Weighted clusters for the spin-1 Heisenberg model in a field on the pyrochlore lattice, h = 3

Spins 1 sit on the infinite pyrochlore lattice (corner-sharing tetrahedra). Its 3D cell has four sites (A1 to A4), and A2(0,0,−1) is A2 shifted by (0,0,−1) cells. Each cell's twelve bonds are equivalent, with J = 1: A1–A2, A1–A2(0,0,−1), A1–A3, A1–A3(1,0,0), A1–A4, A1–A4(0,1,0), A2–A3, A2–A3(1,0,1), A2–A4, A2–A4(0,1,1), A3–A4, A3–A4(−1,1,0).
H = Σ J Sᵢ·Sⱼ − h Σ Sᶻᵢ counts each bond once, with h = 3 and ħ = 1. Bound the ground-state energy per site, e.

Bounds are rounded outwards (lower ones down, upper ones up), and a tiny safety margin can shift even round values. Unless stated otherwise, gaps and percentages come from the printed numbers.

Let c be the mean of ⟨S·S⟩ over the bonds and m that of ⟨Sᶻ⟩ over the sites. Then e = 3c − 3m. Let each bond take the field 0.5 |J| from each end. One bond has S·S = −2, −1, 1 at total spin 0, 1, 2, and its lowest levels there are −2, −1.5, 0. Term by term, e ≥ −3 × 2 = −6.0000.

Any state bounds e from above. These repeat a unit along the given cell vectors, perhaps with commuting or disjoint gates on top, so that interval arithmetic can evaluate them on the infinite lattice.
optimized unit | repeated by | e ≤
four unentangled spins | (1,0,0) (0,1,0) (0,0,1) | −1.5625 + 10⁻⁶
four spins with 12 commuting gates exp(−iθSᶻSᶻ), one a bond, in local axes | (1,0,0) (0,1,0) (0,0,1) | −1.8206
one 8-site cluster | (1,0,0) (1,−1,1) (0,1,1) | −1.7714
one 8-site cluster joined by two 3-site gates | (1,0,0) (0,1,2) (0,1,0) | −1.8673

For Anderson's cluster bound, spread one cell's total couplings, 12 for c and −12 for m, over the matching terms in a cluster, to make an operator W. Averaged over its symmetry copies, ⟨W⟩ = 4e in the ground state, so e ≥ λ/4 for its lowest eigenvalue λ. The weights can be tuned, and other terms added with weights that cancel over equivalent places, since neither changes that average. These are five of 20 clusters tried with tuned weights, each the best trade-off of bound and simplicity in its size range, except III, picked as a weaker contrast:
I, a tetrahedron: A1, A2, A3, A4
II, A1 with four of its six neighbours: A1, A2(0,0,−1), A3(1,0,0), A4(0,1,0), A2
III, a hexagon: A1, A2, A3(1,0,1), A1(1,0,1), A2(1,0,0), A3(1,0,0)
IV, A1 with its six neighbours: A1, A2, A3, A4, A2(0,0,−1), A3(1,0,0), A4(0,1,0)
V, A1 with its six neighbours and two further sites: A1, A2(0,0,−1), A3(1,0,0), A4(0,1,0), A2, A3, A4, A3(0,0,−1), A4(0,0,−1)

The table has certified lower bounds on e, with the number of free weights in brackets. The gap is from a row's best bound to the best trial state's energy, relative to that energy's magnitude, 1.8673.
cluster | sites | bonds | equal weights | tuned weights | added one- and two-site terms | added three-site terms | gap | seconds
I | 4 | 6 | −2.2501 | none free | none free | none free | 21% | 0.1
II | 5 | 7 | −2.9143 | −2.2501 (7) | −2.2375 (32) | −2.2339 (68) | 20% | 0.7
III | 6 | 6 | −4.4484 | none free | none free | none free | 138% | 0.3
IV | 7 | 12 | −2.5358 | −2.1744 (2) | −2.1409 (8) | −2.1368 (18) | 14% | 2
V | 9 | 15 | −2.7700 | −2.1630 (14) | −2.1337 (96) | not run | 14% | 70
On V, tuned weights close 67% of the gap from −2.7700 and added one- and two-site terms 3.2%. The 5 sites of II beat the 6 of III by 2.2145.

Number the sites of IV from 1 to 7. Each row's terms share its weight evenly.
for | terms | equal weight | mean in a ground state of that W | tuned weight
c | 1–2, 1–3, 1–4, 1–5, 1–6, 1–7 | 6 | −0.833 | 7.3
c | 2–3, 2–4, 3–4, 5–6, 5–7, 6–7 | 6 | 0.000 | 4.7
m | 1 | −12/7 | −0.750 | −4
m | 2, 3, 4, 5, 6, 7 | −72/7 | 0.625 | −8
Equal weights let m be −0.750 on site 1 but 0.625 on the equivalent site 2. Tuning gives these two terms the weights −4.0 and −1.3, and both means become 0.310 in a mixture of the tuned W's lowest states. For total Sᶻ = −1, 0, 1, 2, 3, W's lowest levels are −7.4756, −8.1706, −8.7000, −8.3921, −8.6953, and no other sector goes below the least of them. With these rounded weights, interval Cholesky factorization proves W ≥ −8.7001, so e ≥ −2.1751. The table's −2.1744 comes from a separate certificate, with the weights tuned to seven decimals.

That optimum still tells apart operators that the lattice makes equivalent. Added terms equalize the sets (a), (b) and (c) in turn, each the best of up to four tried, using four of the six further free weights.
set | added terms | mean just before its turn | weight
(a) | (Sᶻ₁)²(Sᶻ₂)², (Sᶻ₁)²(Sᶻ₃)², (Sᶻ₁)²(Sᶻ₄)², (Sᶻ₁)²(Sᶻ₅)², (Sᶻ₁)²(Sᶻ₆)², (Sᶻ₁)²(Sᶻ₇)² | 0.509 | −0.155
(a) | (Sᶻ₂)²(Sᶻ₃)², (Sᶻ₂)²(Sᶻ₄)², (Sᶻ₃)²(Sᶻ₄)², (Sᶻ₅)²(Sᶻ₆)², (Sᶻ₅)²(Sᶻ₇)², (Sᶻ₆)²(Sᶻ₇)² | 0.365 | 0.155
(b) | Sᶻ₁(Sᶻ₂)², Sᶻ₁(Sᶻ₃)², Sᶻ₁(Sᶻ₄)², Sᶻ₁(Sᶻ₅)², Sᶻ₁(Sᶻ₆)², Sᶻ₁(Sᶻ₇)² | 0.214 | 2.236
(b) | (Sᶻ₁)²Sᶻ₂, (Sᶻ₁)²Sᶻ₃, (Sᶻ₁)²Sᶻ₄, (Sᶻ₁)²Sᶻ₅, (Sᶻ₁)²Sᶻ₆, (Sᶻ₁)²Sᶻ₇ | 0.180 | −3.838
(b) | Sᶻ₂(Sᶻ₃)², Sᶻ₂(Sᶻ₄)², (Sᶻ₂)²Sᶻ₃, Sᶻ₃(Sᶻ₄)², (Sᶻ₂)²Sᶻ₄, (Sᶻ₃)²Sᶻ₄, Sᶻ₅(Sᶻ₆)², Sᶻ₅(Sᶻ₇)², (Sᶻ₅)²Sᶻ₆, Sᶻ₆(Sᶻ₇)², (Sᶻ₅)²Sᶻ₇, (Sᶻ₆)²Sᶻ₇ | 0.188 | 1.602
(c) | (Sᶻ₁)² | 0.689 | 1.911
(c) | (Sᶻ₂)², (Sᶻ₃)², (Sᶻ₄)², (Sᶻ₅)², (Sᶻ₆)², (Sᶻ₇)² | 0.660 | −1.911
The four earlier weights are now 7.053, 4.947, −5.692, −6.308. With this rounding, W ≥ −8.5641, so e ≥ −2.1411, a gain of 0.034. With unrounded weights, the three steps bring 62%, 8% and 30% of the gain. The table's −2.1409 comes from a separate certificate, with all eight free weights tuned to seven decimals.

The best lower bound is the table's entry for V with added one- and two-site terms, whose certificate isn't printed. So −2.1337 ≤ e ≤ −1.8673, which is 0.3048 to 0.5712 below the unentangled state's −1.5625.
uncertified mean | optimum of cluster V | best trial state | difference × coefficient in e
c | −0.4069 | −0.2736 | 0.3999
m | 0.3043 | 0.3489 | −0.1338
The last column adds up to 0.2661, which differs from cluster V's gap of 0.2664 owing to rounding.

Retuning cluster IV, without added terms, at other values of h gives these bounds, beside its uncertified means:
h | e ≥ | c | m
0 | −1.6667 | −0.56 | 0.00
1 | −1.7338 | −0.54 | 0.11
2 | −1.8951 | −0.48 | 0.22
4 | −2.4845 | −0.41 | 0.31
5 | −2.9731 | −0.12 | 0.52
7 | −4.2308 | 0.38 | 0.77
Used as a trial state at another h, the original ground state has energy e + (−m)(h − 3), which can't be below that row's bound. Since e ≤ −1.8673, h = 5 gives m ≤ (−2.9731 + 1.8673)/(−2) ≤ 0.553 and h = 0 gives m ≥ (−1.6667 + 1.8673)/3 ≥ 0.066.